CH⁶⁺ at a bond length of 0.5, 4pσ state: a lower bound for an excited state, by cutting at its nodes

An electron moves around two fixed nuclei on the z axis: A, of charge 6, at z = −0.25, and B, of charge 1, at z = 0.25. Its distances are a from A and b from B. In atomic units, without the constant Coulomb energy between A and B,
  H = −∇²/2 + V, with V = −6/a − 1/b.
Use the prolate spheroidal coordinates λ = 2(a + b) and μ = 2(a − b), and let p = λ² − μ², so that λ ≥ 1, −1 ≤ μ ≤ 1 and V = 20μ/p − 28λ/p. The eigenfunctions with angular momentum 0 about the axis can be taken to be a function of λ times a function of μ. E is the energy of the one with two nodes in λ and one node in μ, named here by its united-atom limit. Numerically, E ≈ −1.57267 (computed). The task is to prove E ≥ −1.576 without a basis set.

On functions of λ and μ, 0.125p(H + 1.576) acts as the sum of
  L = −(λ² − 1)∂²/∂λ² − 2λ∂/∂λ + 0.197λ² − 3.5λ and
  M = −(1 − μ²)∂²/∂μ² + 2μ∂/∂μ + 2.5μ − 0.197μ².
Let F be L's eigenvalue with two nodes, and G be M's with one node. If −1.576 is replaced by a higher energy, F + G falls, because p > 0, and it vanishes at E. So the claim is that F + G ≥ 0. Numerically F ≈ −2.2846 and G ≈ 2.2984, so the two lower bounds can afford to lose 0.0138 between them.

To bound an eigenvalue with n nodes, cut the range at any n points. Vanishing there is n conditions, so by the min–max principle the eigenvalue is at least the lowest of the pieces' own lowest eigenvalues, for functions that vanish at the cuts. Nothing is lost if the cuts are at the true nodes. By Barta's inequality, a piece's lowest eigenvalue is at least the infimum of w = Lφ/φ, or Mφ/φ, for any smooth φ that is positive inside it. Take φ to be exp(−S) times a factor that vanishes at the cuts, with separate coefficients in S on each piece. Each round works on one variable, and first tries moving its cuts, if any are free to move. If there are none, or that wins back too little of the loss, it adds a term instead. The terms to try are drawn at random from a short list, with some constants sized from the computed mean of λ on its outermost piece. They are judged by the total over the pieces, since moving the cuts can share out a gain. Optimized values are only computed. The losses come from the printed numbers, as does the final percentage, which is rounded up.

A hydrogen-like 4p orbital with this energy has its radial nodes at r ≈ 0.778 and 2.04. At that distance from the axis in the midplane, λ = √(1 + 16r²), so first cut at λ = 3.3 and 8.2.
On 1 ≤ λ ≤ 3.3, with φ = (3.3 − λ) exp(−αλ),
  w = −α²(λ² − 1) + (2α − 3.5)λ + 0.197λ² − 2α(λ² − 1)/(3.3 − λ) + 2λ/(3.3 − λ).
The best choice is α ≈ 0.068, for which inf w ≈ −3.24.
On 3.3 ≤ λ ≤ 8.2, with φ = (8.2 − λ)(λ − 3.3) exp(−αλ),
  w = −α²(λ² − 1) + (2α − 3.5)λ + 0.197λ² − (2 + 23λ − 6λ²)/((8.2 − λ)(λ − 3.3)) + 2α(11.5 − 2λ)(λ² − 1)/((8.2 − λ)(λ − 3.3)).
The best choice is α ≈ 0.269, for which inf w ≈ −2.20.
On λ ≥ 8.2, with φ = (λ − 8.2) exp(−αλ),
  w = −α²(λ² − 1) + (2α − 3.5)λ + 0.197λ² + 2α(λ² − 1)/(λ − 8.2) − 2λ/(λ − 8.2).
The best choice is α ≈ 0.276, for which inf w ≈ −3.94.

First cut μ at the node of the united atom's spherical harmonic, μ = 0.
On −1 ≤ μ ≤ 0, with φ = −μ exp(−αμ),
  w = 2α(1 − μ²)/μ + 2 − α²(1 − μ²) + (2.5 − 2α)μ − 0.197μ².
The best choice is α ≈ 0.000, for which inf w ≈ −0.70.
On 0 ≤ μ ≤ 1, with φ = μ exp(−αμ),
  w = 2α(1 − μ²)/μ + 2 − α²(1 − μ²) + (2.5 − 2α)μ − 0.197μ².
The best choice is α ≈ 0.277, for which inf w ≈ 3.63.

Round 1. The bounds lose 1.7 on F and 3.0 on G, so work on G. The lowest piece is −1 ≤ μ ≤ 0. A piece's level rises as it shrinks, so adjust the cut numerically, towards equal bounds. Rounded, the new cut is at μ = −0.4715, and inf w on the pieces is 2.265 and 2.265.

Round 2. The bounds lose 1.7 on F and 0.033 on G, so work on F. The lowest piece is λ ≥ 8.2. A piece's level rises as it shrinks, so adjust the cuts numerically, towards equal bounds. Rounded, the new cuts are at λ = 3.3 and 8.5, and inf w on the pieces is −3.24, −3.05 and −3.09.

Round 3. The bounds lose 0.96 on F and 0.033 on G, so work on F. An attempt to move the cuts gains little. The piece whose bound is furthest below its own computed level is λ ≥ 8.5, where the best S is about 0.274λ, for which w is 101.27, 3.86, −3.01, 5.57 and 62.81 at λ = 8.7, 10.2, 13, 20.1 and 34. Try another term in S:
  term | inf w on each piece
  ln(λ) | −2.80, −2.20, −0.79
  ln(20 + λ) | −2.87, −2.46, −2.18
  1/λ | −2.90, −2.39, −0.50
  1/(1 + λ) | −2.78, −2.27, −0.33
Keep 1/(1 + λ), which has the highest total, so that S = αλ + β/(1 + λ).

Round 4. The bounds lose 0.50 on F and 0.033 on G, so work on F. The lowest piece is 1 ≤ λ ≤ 3.3. A piece's level rises as it shrinks, so adjust the cuts numerically, towards equal bounds. Rounded, the new cuts are at λ = 2.988 and 7.913, and inf w on the pieces is −2.369, −2.369 and −2.367.

Round 5. The bounds lose 0.084 on F and 0.033 on G, so work on F. An attempt to move the cuts gains little. The piece whose bound is furthest below its own computed level is λ ≥ 7.913, where the best S is about 0.37075λ + 19.25/(1 + λ), for which w is −2.177, −2.123, −2.321, −1.112 and 15.928 at λ = 8.2, 9.6, 12.4, 19.5 and 33.4. Try another term in S:
  term | inf w on each piece
  λ² | −2.328, −2.254, −2.367
  ln(20 + λ) | −2.327, −2.245, −2.192
  ln(λ) | −2.347, −2.230, −2.184
  1/(20 + λ) | −2.327, −2.239, −2.180
On the unbounded piece, λ² or λ³ would send w to −∞, so neither is ever used there, and the last entry in such a row is just the old bound.
Keep 1/(20 + λ), which has the highest total, so that S = αλ + β/(1 + λ) + γ/(20 + λ).

Round 6. The bounds lose 0.042 on F and 0.033 on G, so work on F. The lowest piece is 1 ≤ λ ≤ 2.988. A piece's level rises as it shrinks, so adjust the cuts numerically, towards equal bounds. Rounded, the new cuts are at λ = 2.9615 and 7.8779, and inf w on the pieces is −2.2903, −2.2901 and −2.2903.

Round 7. The bounds lose 0.0057 on F and 0.033 on G, so work on G. An attempt to move the cut gains little. The piece whose bound is furthest below its own computed level is −0.4715 ≤ μ ≤ 1, where the best S is about 0.65μ, for which w is 3.217, 2.386, 2.269, 2.275 and 2.333 at μ = −0.4, −0.1, 0.3, 0.6 and 0.9. Try another term in S:
  term | inf w on each piece
  ln(2 − μ) | 2.2714, 2.2957
  μ² | 2.2718, 2.3001
  μ⁶ | 2.2694, 2.2692
  μ⁴ | 2.2704, 2.2796
  ln(2 + μ) | 2.2707, 2.2874
Keep μ², which has the highest total, so that S = αμ + βμ².

Round 8. The bounds lose 0.0057 on F and 0.027 on G, so work on G. The lowest piece is −1 ≤ μ ≤ −0.4715. A piece's level rises as it shrinks, so adjust the cut numerically, towards equal bounds. Rounded, the new cut is at μ = −0.4737, and inf w on the pieces is 2.2932 and 2.2929.

The bounds are now about −2.2903 and 2.2929, whose sum is safely positive. So it is enough to prove F ≥ −2.292 and G ≥ 2.292. On each piece, try subsets of the terms, and keep the fewest that leave room for rounding. Round their coefficients one at a time, optimizing the rest again. With these rounded coefficients, each piece's inequality is one for a polynomial on an interval, and is proved by Bernstein subdivision:
  1 ≤ λ ≤ 2.9615: φ = (2.9615 − λ) exp(−S) with S = 1.251λ + 1.21/(1 + λ) + 420/(20 + λ) gives w ≥ −2.292
  2.9615 ≤ λ ≤ 7.8779: φ = (7.8779 − λ)(λ − 2.9615) exp(−S) with S = 0.47075λ + 1.979/(1 + λ) + 88/(20 + λ) gives w ≥ −2.292
  λ ≥ 7.8779: φ = (λ − 7.8779) exp(−S) with S = 0.4167λ + 15.2/(1 + λ) + 70/(20 + λ) gives w ≥ −2.292
  −1 ≤ μ ≤ −0.4737: φ = (−0.4737 − μ) exp(−S) with S = 0.623μ + 0.014μ² gives w ≥ 2.292
  −0.4737 ≤ μ ≤ 1: φ = (0.4737 + μ) exp(−S) with S = 0.631μ + 0.021μ² gives w ≥ 2.292
Hence F + G ≥ 0, and E ≥ −1.576, which is within 0.22% of the computed E.